Ground-state phase diagram of the hard-core lattice gas on the kagome bilayer

The infinite kagome bilayer consists of the integer points (x, y, z) with z = 0 or 1, and x and y not both even, with metric R² = x² + xy + y² + z². Each site has an occupation n = 0 or 1, and H = Σ V nᵢnⱼ − Σ μ nᵢ, counting each pair once, with couplings labelled by symmetry class. No two particles may form a pair of class 1 or 1′.

class | R² | example | pairs per site
1 | 1 | (1,0,0) to (0,1,0), Δz = 0 | 2
1′ | 1 | (1,0,0) to (1,0,1), Δz = ±1 | 1/2
2 | 2 | (0,1,0) to (1,0,1) | 2
3 | 3 | (−1,0,0) to (0,1,0) | 2
4 | 4 | (−1,0,0) to (0,1,1), Δz = ±1 | 2

Bound the ground-state energy per site, E₀, for all real V₂, V₃, V₄ and μ.

With spatial averages θ = ⟨n⟩ and P = ⟨nᵢnⱼ⟩, the energy per site is E = −μθ + 2V₂P₂ + 2V₃P₃ + 2V₄P₄. An inequality that holds in every state of a small cluster can be averaged over all the cluster's symmetry images. That makes it a linear constraint on these moments in any configuration, periodic or not. Below, a, b, c, … are the values on a cluster's sites, in order, and brackets give the classes of their pairs.

On the triangle a (1,0,0), b (0,1,0), c (1,1,1) [ab excluded; ac, bc in class 2], the integer N = a+b−c has ⟨N⟩ = θ and ⟨N²⟩ = 3θ − 4P₂, so N(N−1) ≥ 0 gives L₁ = θ − 2P₂ ≥ 0.
On the right triangle a (0,−1,0), b (1,0,0), c (1,0,1) [bc excluded; ab in 3; ac in 4], (b+c−a)(b+c−a−1) ≥ 0 gives L₂ = θ − P₃ − P₄ ≥ 0.
On (−1,0,0), (0,1,0), (1,−1,1) [ab in 3; ac, bc in 4], (a+b−c)(a+b−c−1) ≥ 0 gives L₃ = θ + P₃ − 2P₄ ≥ 0.
On a (1,0,0), b (0,1,0), c (1,1,0), d (1,0,1), e (0,1,1), f (1,1,1) [ab, ac, ad, bc, be, cf, de, df, ef excluded; ae, af, bd, bf, cd, ce in 2], N = a+b+c+d+e+f has ⟨N⟩ = 6θ and ⟨N²⟩ = 6θ + 12P₂, so (N−1)(N−2) ≥ 0 gives L₄ = 1 − 6θ + 6P₂ ≥ 0.
On a (1,−1,0), b (−1,0,0), c (0,1,0), d (1,−1,1), e (−1,0,1), f (0,1,1) [ad, be, cf excluded; ab, ac, bc, de, df, ef in 3; ae, af, bd, bf, cd, ce in 4], N = a+b+c+d+e+f has ⟨N⟩ = 6θ and ⟨N²⟩ = 6θ + 12P₃ + 12P₄, so (N−1)(N−2) ≥ 0 gives L₅ = 1 − 6θ + 6P₃ + 6P₄ ≥ 0.
On a (0,−1,0), b (−1,0,0), c (1,0,0), d (0,1,0), e (−1,0,1), f (−1,1,1), g (0,1,1), add these lines, whose means follow the arrows:
  2f + b + d → 4θ
  −(bf + df) → −2P₂
  2ac − 2bd → 0, in class 3
  −(bg + de) − 2(af + cf) → −6P₄
Over 34 allowed states the least sum is 0, so L₆ = 2θ − P₂ − 3P₄ ≥ 0.
On a (1,−1,0), b (−1,0,0), c (1,0,0), d (−1,1,0), e (0,1,0), f (0,−1,1), g (1,0,1), k (−1,1,1), l (0,1,1), add:
  3(a + b + c + d) + 2(f + l) → 16θ
  −2(af + bf + cl + dl) → −8P₂
  2ab − 3(ae + be) − 4cd → −8P₃
  −2(cf + df) − 3(ck + dg) − 5(al + bl) → −20P₄
  2fl − (ad + bc) → 0, in a further class 4″, with R² = 4
Over 100 allowed states the least sum is 0, so L₇ = 4θ − 2P₂ − 2P₃ − 5P₄ ≥ 0.

These, with the obvious P₂ ≥ 0, P₃ ≥ 0 and P₄ ≥ 0, enclose a polytope with 11 vertices. As E is linear, its least value at a vertex bounds E₀ from below.

vertex | k with Lₖ = 0 | θ | P₂ | P₃ | P₄ | E
I | 1, 3, 4, 5, 6 | 1/3 | 1/6 | 0 | 1/6 | (V₂ + V₄ − μ)/3
II | 4, 5 | 1/6 | 0 | 0 | 0 | −μ/6
III | 1, 2, 3, 6, 7 | 0 | 0 | 0 | 0 | 0
IV | 1, 4, 5 | 1/3 | 1/6 | 1/6 | 0 | (V₂ + V₃ − μ)/3
V | 1, 4, 6, 7 | 1/3 | 1/6 | 1/12 | 1/6 | (2V₂ + V₃ + 2V₄ − 2μ)/6
VI | 1, 5 | 1/6 | 1/12 | 0 | 0 | (V₂ − μ)/6
VII | 3, 4 | 1/6 | 0 | 0 | 1/12 | (V₄ − μ)/6
VIII | 1, 2, 4 | 1/3 | 1/6 | 1/3 | 0 | (V₂ + 2V₃ − μ)/3
IX | 2, 4 | 1/6 | 0 | 1/6 | 0 | (2V₃ − μ)/6
X | 2, 3, 4, 6, 7 | 1/6 | 0 | 1/18 | 1/9 | (2V₃ + 4V₄ − 3μ)/18
XI | 1, 2, 4, 7 | 1/3 | 1/6 | 2/9 | 1/9 | (3V₂ + 4V₃ + 2V₄ − 3μ)/9

Periodic structures realize these:
I: particles only at (1,0,0), (0,1,1), with periods (2,0,0), (0,2,0) (6-site cell).
II: particles only where 2y + z ≡ 1 mod 4 (6-site cell).
III: the empty lattice.
IV: particles only where 2x + y + 2z ≡ 1 mod 4 (12-site cell).
V: particles only where 4x + 2y + z ≡ 1, 2, 5 mod 8 (12-site cell).
VI: particles only at (1,1,0), (0,1,1), with periods (2,0,0), (−2,4,0) (12-site cell).
VII: particles only at (1,3,0), (0,1,1), with periods (2,0,0), (−2,4,0) (12-site cell).
VIII: particles only where x − y − z ≡ 0 mod 3 (18-site cell).
IX: particles only where 2x − 2y + z ≡ 0 mod 6 (18-site cell).
X: particles only where 2x + y + 3z ≡ 1 mod 6 (18-site cell).
XI: particles only where x − y + 6z ≡ 0, 2, 5, 9 mod 12 (36-site cell).

As all 11 are realized, the bound is always exact. A realized vertex is a ground state wherever no adjacent vertex (in brackets) is lower, for example:
IX: V₃ ≤ 0 (II), μ ≥ 2V₃ (III), 2V₂ + 2V₃ ≥ μ (VIII), V₄ ≥ V₃ (X).
X: 6V₂ + 2V₄ ≥ 2V₃ + 3μ (I), 3μ ≥ 2V₃ + 4V₄ (III), 6V₂ + V₃ + 2V₄ ≥ 3μ (V), 2V₃ + V₄ ≤ 0 (VII), V₃ ≥ V₄ (IX), 2V₂ + 2V₃ ≥ μ (XI).
XI: 3μ ≥ 3V₂ + 4V₃ + 2V₄ (III), 2V₄ ≥ 5V₃ (V), V₃ ≥ V₄ (VIII), μ ≥ 2V₂ + 2V₃ (X).

The last table starts from the box in which each moment has its own range, and admits the Lₖ by cluster size. It counts the region's vertices and those that a structure realizes. The searches whose results were kept took 0.2 s, with candidate clusters and inequalities already listed.

inequalities | vertices | realized | relative volume
none | 16 | 1 | 6440
up to 3 sites | 9 | 1 | 335
up to 6 sites | 10 | 9 | 1.10
up to 7 sites | 10 | 9 | 1.03
up to 9 sites | 11 | 11 | 1.00